Keeping one direction of a positive remainder for a linear rotor in an axial field

(a) A linear rotor has H = L² + V with V = −10 cos θ − 6 cos²θ + 2 cos³θ, in units of its rotational constant. E₀ is its lowest energy with L_z = 2. Compare V with a solvable potential, then improve that bound by the Cauchy–Schwarz inequality.
(b) As in (a), with V = −10 cos θ − 6 cos²θ + 10 cos³θ.
(c) As in (a), with V = −10 cos θ − 6 cos²θ + 16 cos³θ.

Bounds are rounded outwards (lower ones down, upper ones up). Percentages come from the rounded numbers as printed.

(a) Writing ψ = f(θ) sin²θ e^(2iϕ) turns H into −∇² + V on f, where ∇²f = f″ + 5f′ cot θ, with weight sin⁵θ, and V gains the constant 6. With c = cos θ ∈ [−1, 1] and the constant 6 included, V = 2c³ − 6c² − 10c + 6.

Without V, H₀ has the levels n(n + 5), with φ = 1 at energy e₀ = 0 and a gap Δ = 6 above it. The remainder P = V + 8 is nonnegative,
  V + 8 = 2c³ − 6c² − 10c + 14 = (1 − c)[(c + 1)(6 − 2c) + 8] ≥ 0
and dropping it gives E₀ ≥ −8.

Keep instead P ≥ |Pφ⟩⟨Pφ|/⟨P⟩ and H₀ ≥ e₀ + Δ(1 − |φ⟩⟨φ|). Their sum exceeds e₀ by at least the lower eigenvalue δ of a 2 × 2 matrix on the span of φ and Pφ, with trace Δ + ⟨P²⟩/⟨P⟩ and determinant Δ⟨P⟩. Averaging over the normalized measure, ⟨cⁿ⁺²⟩/⟨cⁿ⟩ = (n + 1)/(n + 7) and odd moments vanish, so ⟨c²⟩ = 1/7, ⟨c⁴⟩ = 1/21 and ⟨c⁶⟩ = 5/231. Then
  ⟨P⟩ = ⟨2c³ − 6c² − 10c + 14⟩ = −6/7 + 14 = 92/7
  ⟨P²⟩ = ⟨4c⁶ − 24c⁵ − 4c⁴ + 176c³ − 68c² − 280c + 196⟩ = 20/231 − 4/21 − 68/7 + 196 = 2048/11
  trace = 6 + (2048/11)/(92/7) = 5102/253 and determinant = 552/7
so E₀ ≥ −8 + δ = −8 + 2551/253 − √((2551/253)² − 552/7) > −2.70. From above, φ itself gives E₀ ≤ −8 + 92/7 = 36/7 < 5.15.

Take f = 1 + 2c + 2c², so that f′ = (−4c − 2) sin θ. With the same moments,
  norm = ⟨4c⁴ + 8c³ + 8c² + 4c + 1⟩ = 4/21 + 8/7 + 1 = 7/3
  kinetic = ⟨−16c⁴ − 16c³ + 12c² + 16c + 4⟩ = −16/21 + 12/7 + 4 = 104/21
  potential = ⟨8c⁷ − 8c⁶ − 72c⁵ − 96c⁴ − 54c³ + 2c² + 14c + 6⟩ = −40/231 − 32/7 + 2/7 + 6 = 356/231
and E₀ ≤ (104/21 + 356/231)/(7/3) = 1500/539 < 2.79.

So −2.70 ≤ E₀ ≤ 2.79, a gap of 33% of the height above the bottom of the well (16.7). Numerically (uncertified) E₀ ≈ 2.696. On the same scale the lower bounds −8.00 and −2.70 miss it by 64% and 32%, and the upper bounds 5.15 and 2.79 by 15% and 0.56%. The projection recovers 50% of what dropping P lost. Temple's inequality can't use this φ and this gap, because ⟨P⟩ ≥ Δ.

(b) With c = cos θ ∈ [−1, 1] and the constant 6 included, V = 10c³ − 6c² − 10c + 6.

Without V, H₀ has the levels n(n + 5), with φ = 1 at energy e₀ = 0 and a gap Δ = 6 above it. The remainder P = V + 4/5 is nonnegative,
  V + 4/5 = 10c³ − 6c² − 10c + 34/5 = 10(c − 4/5)²(c + 1) + (2/5)(1 − c) ≥ 0
and dropping it gives E₀ ≥ −4/5.

Averaging over the normalized measure, ⟨cⁿ⁺²⟩/⟨cⁿ⟩ = (n + 1)/(n + 7) and odd moments vanish, so ⟨c²⟩ = 1/7, ⟨c⁴⟩ = 1/21 and ⟨c⁶⟩ = 5/231. Then
  ⟨P⟩ = ⟨10c³ − 6c² − 10c + 34/5⟩ = −6/7 + 34/5 = 208/35
  ⟨P²⟩ = ⟨100c⁶ − 120c⁵ − 164c⁴ + 256c³ + 92c²/5 − 136c + 1156/25⟩ = 500/231 − 164/21 + 92/35 + 1156/25 = 249616/5775
  trace = 6 + (249616/5775)/(208/35) = 28471/2145 and determinant = 1248/35
so E₀ ≥ −4/5 + δ = −4/5 + 28471/4290 − √((28471/4290)² − 1248/35) > 2.94. From above, φ itself gives E₀ ≤ −4/5 + 208/35 = 36/7 < 5.15.

Take f = 1 + c + c², so that f′ = (−2c − 1) sin θ. With the same moments,
  norm = ⟨c⁴ + 2c³ + 3c² + 2c + 1⟩ = 1/21 + 3/7 + 1 = 31/21
  kinetic = ⟨−4c⁴ − 4c³ + 3c² + 4c + 1⟩ = −4/21 + 3/7 + 1 = 26/21
  potential = ⟨10c⁷ + 14c⁶ + 8c⁵ − 12c⁴ − 20c³ − 8c² + 2c + 6⟩ = 10/33 − 4/7 − 8/7 + 6 = 1060/231
and E₀ ≤ (26/21 + 1060/231)/(31/21) = 1346/341 < 3.95.

So 2.94 ≤ E₀ ≤ 3.95, a gap of 9.5% of the height above the bottom of the well (10.6). Numerically (uncertified) E₀ ≈ 3.858. On the same scale the lower bounds −0.80 and 2.94 miss it by 44% and 8.7%, and the upper bounds 5.15 and 3.95 by 12% and 0.87%. The projection recovers 80% of what dropping P lost.

(c) With c = cos θ ∈ [−1, 1] and the constant 6 included, V = 16c³ − 6c² − 10c + 6.

Without V, H₀ has the levels n(n + 5), with φ = 1 at energy e₀ = 0 and a gap Δ = 6 above it. The remainder P = V + 6 is nonnegative,
  V + 6 = 16c³ − 6c² − 10c + 12 = (c + 1)[16(c − 11/16)² + 71/16] ≥ 0
and dropping it gives E₀ ≥ −6.

Averaging over the normalized measure, ⟨cⁿ⁺²⟩/⟨cⁿ⟩ = (n + 1)/(n + 7) and odd moments vanish, so ⟨c²⟩ = 1/7, ⟨c⁴⟩ = 1/21 and ⟨c⁶⟩ = 5/231. Then
  ⟨P⟩ = ⟨16c³ − 6c² − 10c + 12⟩ = −6/7 + 12 = 78/7
  ⟨P²⟩ = ⟨256c⁶ − 192c⁵ − 284c⁴ + 504c³ − 44c² − 240c + 144⟩ = 1280/231 − 284/21 − 44/7 + 144 = 29968/231
  trace = 6 + (29968/231)/(78/7) = 22706/1287 and determinant = 468/7
so E₀ ≥ −6 + δ = −6 + 11353/1287 − √((11353/1287)² − 468/7) > −0.489. From above, φ itself gives E₀ ≤ −6 + 78/7 = 36/7 < 5.143.

Take f = 1 + c + c², so that f′ = (−2c − 1) sin θ. With the same moments,
  norm = ⟨c⁴ + 2c³ + 3c² + 2c + 1⟩ = 1/21 + 3/7 + 1 = 31/21
  kinetic = ⟨−4c⁴ − 4c³ + 3c² + 4c + 1⟩ = −4/21 + 3/7 + 1 = 26/21
  potential = ⟨16c⁷ + 26c⁶ + 26c⁵ − 14c³ − 8c² + 2c + 6⟩ = 130/231 − 8/7 + 6 = 1252/231
and E₀ ≤ (26/21 + 1252/231)/(31/21) = 1538/341 < 4.511.

So −0.489 ≤ E₀ ≤ 4.511, a gap of 30% of the height above the bottom of the well (16.4). Numerically (uncertified) E₀ ≈ 4.4446. On the same scale the lower bounds −6.000 and −0.489 miss it by 64% and 30%, and the upper bounds 5.143 and 4.511 by 4.3% and 0.40%. The projection recovers 53% of what dropping P lost. Temple's inequality can't use this φ and this gap, because ⟨P⟩ ≥ Δ.